Exactly solvable pieces for the spin-1 Heisenberg model on a six-coordinated trigonal net, J = (−1, 1, 1/4)

Spins 1 sit on an infinite six-coordinated trigonal net. Its 3D cell has three sites (A1 to A3), and A1(0,0,1) is A1 shifted by (0,0,1) cells. Each cell's nine bonds form three symmetry classes:
class 1, J₁ = −1: A1–A1(0,0,1), A2–A2(0,0,1), A3–A3(0,0,1) (making chains)
class 2, J₂ = 1: A1–A2(−1,0,1), A1–A3(0,1,−1), A2–A3(1,1,1) (making chains)
class 3, J₃ = 1/4: A1–A2, A1–A3, A2–A3 (making triangles)
H = Σ J Sᵢ·Sⱼ counts each bond once, with ħ = 1. Bound the ground-state energy per site, e.

Decimal bounds are rounded outwards (lower ones down, upper ones up). Gaps and percentages come from the printed numbers.

Let cₖ be the mean of ⟨S·S⟩ over class k. The classes have 1, 1 and 1 bonds per site, so e = −c₁ + c₂ + (1/4)c₃. An operator inequality on a small piece, averaged over its symmetry copies, constrains c₁, c₂ and c₃ in any state. Minimizing e under such constraints gives a lower bound. A piece's sites are numbered as listed, and a sum of spins shares its letter with its quantum number.

Single bonds allow −2 ≤ c₁, c₂, c₃ ≤ 1, so e ≥ −7/2, with the optimum c = (1, −2, −2).

Stars.
(a) On the two-arm star {A1, A2(−1,0,1), A3(0,1,−1)}, K = S₂+S₃ and T = S₁+K give S₁·K = (1/2)T(T+1) − (1/2)K(K+1) − 1, with minimum −3 at (K, T) = (2, 1) (next −2 at (1, 0), then −1 at (1, 1) and (2, 2)). Its two bonds of class 2 give 2c₂ ≥ −3, which the last optimum's −4 violates.
(b) On the three-arm star {A1, A2, A2(−1,0,1), A3(0,1,−1)}, K = S₂+S₃+S₄ and T = S₁+K give S₁·K = (1/2)T(T+1) − (1/2)K(K+1) − 1, with minimum −4 at (K, T) = (3, 2) (next −3 at (2, 1), then −2 at (1, 0)). Its bonds 1–3, 1–4 (class 2) and 1–2 (class 3) give 2c₂ + c₃ ≥ −4, which the last optimum's −6 violates.
By c₁ ≤ 1, (a) and (b), e = (−c₁) + (1/4)(2c₂) + (1/4)(2c₂ + c₃) ≥ −1 − 3/4 − 1 = −11/4, now at c = (1, −3/2, −1).

Simplices.
(c) On the triangle {A1, A2, A3}, T = S₁+S₂+S₃ gives S₁·S₂ + S₁·S₃ + S₂·S₃ = (1/2)T(T+1) − 3, with minimum −3 at T = 0 (next −2 at 1, then 0 at 2). Its three bonds of class 3 give 3c₃ ≥ −3, which the last optimum's −3 just meets.
They gain nothing, as c = (1, −3/2, −1) still satisfies the one inequality kept for these pieces.

Complete multipartite pieces gain nothing, as c = (1, −3/2, −1) still satisfies both inequalities kept for these pieces: 2c₁ + 2c₂ ≥ −6, from equal weights on the square {A1, A2(−1,0,0), A1(0,0,−1), A2(−1,0,1)} (opposite corners first); and 2c₁ + 2c₃ ≥ −6, from equal weights on the square {A1, A2(0,0,1), A2, A1(0,0,1)} (opposite corners first).

Pieces with weighted inner bonds.
(d) On the 5-site piece {A1, A2(−1,0,1), A3(0,1,−1), A2, A3}, K = S₄+S₅, L = S₂+S₃+K and T = S₁+L give 2S₁·L + S₄·S₅ = T(T+1) − L(L+1) + (1/2)K(K+1) − 4, with minimum −9 at (K, L, T) = (1, 3, 2) and (2, 4, 3) (next −8 at (0, 2, 1)). Its bonds 1–2, 1–3 (class 2) and 1–4, 1–5, 4–5 (class 3), counted with their weights, give 4c₂ + 5c₃ ≥ −9, which the last optimum's −11 violates.
By c₁ ≤ 1, (a) and (d), e = (−c₁) + (2/5)(2c₂) + (1/20)(4c₂ + 5c₃) ≥ −1 − 6/5 − 9/20 = −53/20, now at c = (1, −3/2, −3/5).

Trial states give upper bounds.
Point the spins in a plane, with A1 at 0°, A2 at 120°, A3 at 240°, and turn them by 0°, 0° and 30° per cell along the three axes. Then c₁ = cos 30°, c₂ = cos 150° and c₃ = cos 120°, so e ≤ −1.8570.
Put A3 down and A1 and A2 up in every cell. Then 0 of 3, 2 of 3 and 2 of 3 bonds are antiparallel, so c = (1, −1/3, −1/3) and e ≤ −17/12 < −1.4166.
On each antiparallel bond of class 2, with i up and j down, now apply exp(−2iθ SˣᵢSʸⱼ), and write s = sin θ, u = cos θ. These gates commute, and a partner of spin S shortens a site's mean spin by u^(2S). Summing 2S over a site's partners gives m = 2 (A1, A2) and 4 (A3). With g = uᵐ⁻¹, a gated bond's ⟨S·S⟩ is multiplied by gᵢgⱼ + s(gᵢ + gⱼ), and any other's by u^(2S) for each partner that its ends don't share:
  c₁ = (2/3)u⁴ + (1/3)u⁸
  c₂ = −(1/3)u⁴ − (2/3)su − (2/3)su³
  c₃ = (1/3)u⁴ − (2/3)u⁶
At s = 0.18, c ≈ (0.9164, −0.5443, −0.2919) and e ≤ −1.5336.

Each row keeps the pieces above it, except in the last column. Gaps run from the exact fractions above to the −1.8570 of the coplanar state, relative to its magnitude.
pieces added | inequalities kept for these pieces (the strongest for each left side) | e ≥ | gap | e ≥ from these and single bonds
single bonds | 6 | −3.5000 | 88% | −3.5000
stars | 16 | −2.7500 | 48% | −2.7500
simplices | 1 | −2.7500 | 48% | −3.2500
complete multipartite pieces | 2 | −2.7500 | 48% | −3.5000
pieces with weighted inner bonds | 26 | −2.6500 | 43% | −3.0500
The last column also rests on:
  for simplices, e = (−c₁) + c₂ + (1/12)(3c₃) ≥ −1 − 2 − 1/4 = −13/4
  for pieces with weighted inner bonds, e = (−c₁) + (4/5)c₂ + (1/20)(4c₂ + 5c₃) ≥ −1 − 8/5 − 9/20 = −61/20
Of the inequalities kept in all rows together, 39 aren't printed above, as no bound in the table needs them.

So −2.6500 ≤ e ≤ −1.8570. The coplanar state, with c ≈ (0.8660, −0.8660, −0.5), leaves slack 0.1340 in c₁ ≤ 1, 1.2680 in (a) and 3.0360 in (d). Multiplied by 1, 2/5 and 1/20, that is 17%, 64% and 19% of the gap of 0.7930. With e ≤ −1.8570, single bonds and the lettered inequalities force c₁ ≥ 0.207; −1.500 ≤ c₂ ≤ −0.607; c₃ ≥ −1.000.

Varying J₂ alone needs no new inequality. The bound is then a broken line:
J₂ | optimal c | e ≥
0 to 1/5 | (1, −1, −1) | −5/4 − J₂
1/5 to 2 | (1, −3/2, −3/5) | −23/20 − (3/2)J₂